Lower bounds from smaller clusters, for charges (−2, +3, +3, −2, −2) of masses (10, 2, 1.5, 1, 1) in a plane

Five point charges move in a continuous plane, with H = Σ pᵢ²/2mᵢ + Σᵢ<ⱼ qᵢqⱼ/rᵢⱼ and ħ = 1. Particles 1 to 5 have charges −2, +3, +3, −2, −2 and masses 10, 2, 1.5, 1, 1. E is the bottom of the spectrum, at zero total momentum, with identical particles symmetric in space. Labels such as 12 name groups of particles. Bound E by splitting H.

Bounds are rounded outwards (lower ones down, upper ones up), with each ν in the sums over pairs rounded down. Gaps, and percentages of them, come from the printed numbers.

If H is split into pieces, E is at least the sum of their ground energies. An attraction −g/r with kinetic energy νk²/2, where the momentum k is conjugate to the separation, has the ground energy −2g²/ν. An isolated pair has ν = 1/mᵢ + 1/mⱼ:
attracting pairs | g | ν | energy alone
12 | 6 | 0.6 | −120
13 | 6 | 23/30 | −93.91
24, 25 | 6 | 1.5 | −48
34, 35 | 6 | 5/3 | −43.2

Drop the repulsions (14, 15, 23, 45) and divide each particle's kinetic energy equally among its attractions. Rounded down, the pairs get ν₁₂ = 0.2166; ν₁₃ = 0.2722; ν₂₄ = ν₂₅ = 2/3; ν₃₄ = ν₃₅ = 13/18, so E ≥ −2[36/0.2166 + 36/0.2722 + 2 × 36/(2/3) + 2 × 36/(13/18)] ≥ −1012.31. Better, particle 1 gives 0.55 to 12 and 0.45 to 13; 2 gives 0.98 to 12, 0.01 to 24 and 0.01 to 25; 3 gives 0.75 to 13, 0.13 to 34 and 0.12 to 35; 4 gives 0.54 to 24 and 0.46 to 34; 5 gives 0.54 to 25 and 0.46 to 35. Then ν₁₂ = ν₁₃ = ν₂₄ = ν₂₅ = 0.545; ν₃₄ = 0.5466; ν₃₅ = 0.54, and E ≥ −2[4 × 36/0.545 + 36/0.5466 + 36/0.54] ≥ −793.50.

At zero total momentum p₁ can be eliminated, and any combination Σcₙpₙ with cⱼ − cᵢ = 1 (and c₁ = 0) is conjugate to the separation of i and j. A semidefinite program picks
k₁₂ = p₂ + 0.18p₃ + 0.37p₄ + 0.37p₅, ν₁₂ = 0.5
k₁₃ = 0.13p₂ + p₃ + 0.32p₄ + 0.32p₅, ν₁₃ = 0.581
k₂₄ = −0.22p₂ + 0.09p₃ + 0.78p₄, ν₂₄ = 0.854
k₂₅ = −0.22p₂ + 0.09p₃ + 0.78p₅, ν₂₅ = 0.854
k₃₄ = 0.06p₂ − 0.29p₃ + 0.71p₄ − 0.02p₅, ν₃₄ = 0.886
k₃₅ = 0.06p₂ − 0.29p₃ − 0.02p₄ + 0.71p₅, ν₃₅ = 0.886
To three decimals, Σνk² is 0.599p₂² + 0.76p₃² + 1.095p₄² + 1.095p₅² + 0.202p₂·p₃ + 0.199p₂·p₄ + 0.199p₂·p₅ + 0.204p₃·p₄ + 0.204p₃·p₅ + 0.206p₄·p₅, and twice the kinetic energy is 0.6p₂² + 0.767p₃² + 1.1p₄² + 1.1p₅² + 0.2p₂·p₃ + 0.2p₂·p₄ + 0.2p₂·p₅ + 0.2p₃·p₄ + 0.2p₃·p₅ + 0.2p₄·p₅. Unrounded, the latter minus the former is positive semidefinite. So E ≥ −2[36/0.5 + 36/0.581 + 2 × 36/0.854 + 2 × 36/0.886] ≥ −599.08.

A triple can also keep part of a repulsion. Each takes a positive part of the kinetic form, which fixes its three ν (rounded here, with their shares of the isolated values; the rest of each is spent in triples that lack that pair). Its energy is at least inf (hφ)/φ for its Hamiltonian h and any φ > 0 (Barta). Here log φ is a polynomial of 255 terms in compactified distances, and Bernstein expansions verify the infimum. With optimized shares:
123: potential −3.42/r₁₂ − 3.9/r₁₃ + 4.59/r₂₃, with ν₁₂ = 0.2980 (50%), ν₁₃ = 0.3875 (51%), ν₂₃ = 0.2799 (24%). Its pair 12 alone would have −78.50, and the triple is above −79.899.
124 (and likewise 125): potential −1.29/r₁₂ − 2.76/r₂₄ + 2.32/r₁₄, with ν₁₂ = 0.1352 (23%), ν₂₄ = 0.5073 (34%), ν₁₄ = 0.1520 (14%). Its pair 24 alone would have −30.03, and the triple is above −30.630.
245: potential −1.2/r₂₄ − 1.2/r₂₅ + 1.56/r₄₅, with ν₂₄ = 0.2050 (14%), ν₂₅ = 0.2050 (14%), ν₄₅ = 0.0831 (4.2%). Its pair 24 alone would have −14.05, and the triple is above −14.247.
134 (and likewise 135): potential −1.05/r₁₃ − 1.98/r₃₄ + 1.68/r₁₄, with ν₁₃ = 0.1441 (19%), ν₃₄ = 0.3953 (24%), ν₁₄ = 0.0878 (8.0%). Its pair 34 alone would have −19.84, and the triple is above −20.144.
345: potential −1.8/r₃₄ − 1.8/r₃₅ + 2.44/r₄₅, with ν₃₄ = 0.3310 (20%), ν₃₅ = 0.3310 (20%), ν₄₅ = 0.0665 (3.3%). Its pair 34 alone would have −19.58, and the triple is above −19.803.
234 (and likewise 235): potential −2.04/r₂₄ − 2.22/r₃₄ + 2.205/r₂₃, with ν₂₄ = 0.4956 (33%), ν₃₄ = 0.5384 (32%), ν₂₃ = 0.0162 (1.4%). Its pair 34 alone would have −18.31, and the triple is above −22.693.
So E ≥ −79.899 − 2 × 30.630 − 14.247 − 2 × 20.144 − 19.803 − 2 × 22.693 ≥ −260.89.

From above, 300 correlated Gaussians give E ≤ −193.98, in ball arithmetic. Relative to that energy:
pieces | E ≥ | gap | seconds
pairs, equal shares | −1012.31 | 422% | –
pairs, tuned shares | −793.50 | 309% | –
pairs, mixed momenta | −599.08 | 209% | 0.04
triples | −260.89 | 34% | 320
Thus −260.89 ≤ E ≤ −193.98, from the row for triples. Triples close 83% of the gap that pairs leave.

The rest is uncertified. The triples' own trial energies add up to −256.86, so up to about 6.0% of their gap comes from bounding them, and the rest from the splitting. With the repulsions dropped, the best triples would give about −570. In the Gaussian state the repulsion is 77.8 (14, 15), 85.5 (23) and 28.8 (45), or 47% of the pairs' gap of 405.10. Each triple's mean in that state exceeds its bound. The last column is the loss, relative to |E|, of the best splitting without that triple and its copies.
triple | mean | excess, over all copies | loss without it
123 | −72.097 | 7.802 | 20%
124 (×2) | −24.365 | 12.530 | 14%
245 | −6.870 | 7.377 | 1.3%
134 (×2) | −12.380 | 15.528 | 7.5%
345 | −12.227 | 7.576 | 3.5%
234 (×2) | −14.648 | 16.090 | 21%

The relaxations' optimal ⟨1/r⟩, beside the Gaussian state's:
pairs | coupling | pairs' optimum | triples' optimum | Gaussians
12 | −6 | 48.0 | 28 | 33.3
13 | −6 | 41.3 | 23 | 16.3
14, 15 | +4 | dropped | 6.9 | 9.72
23 | +9 | dropped | 6.7 | 9.50
24, 25 | −6 | 28.1 | 14 | 11.3
34, 35 | −6 | 27.1 | 14 | 12.3
45 | +4 | dropped | 4.1 | 7.20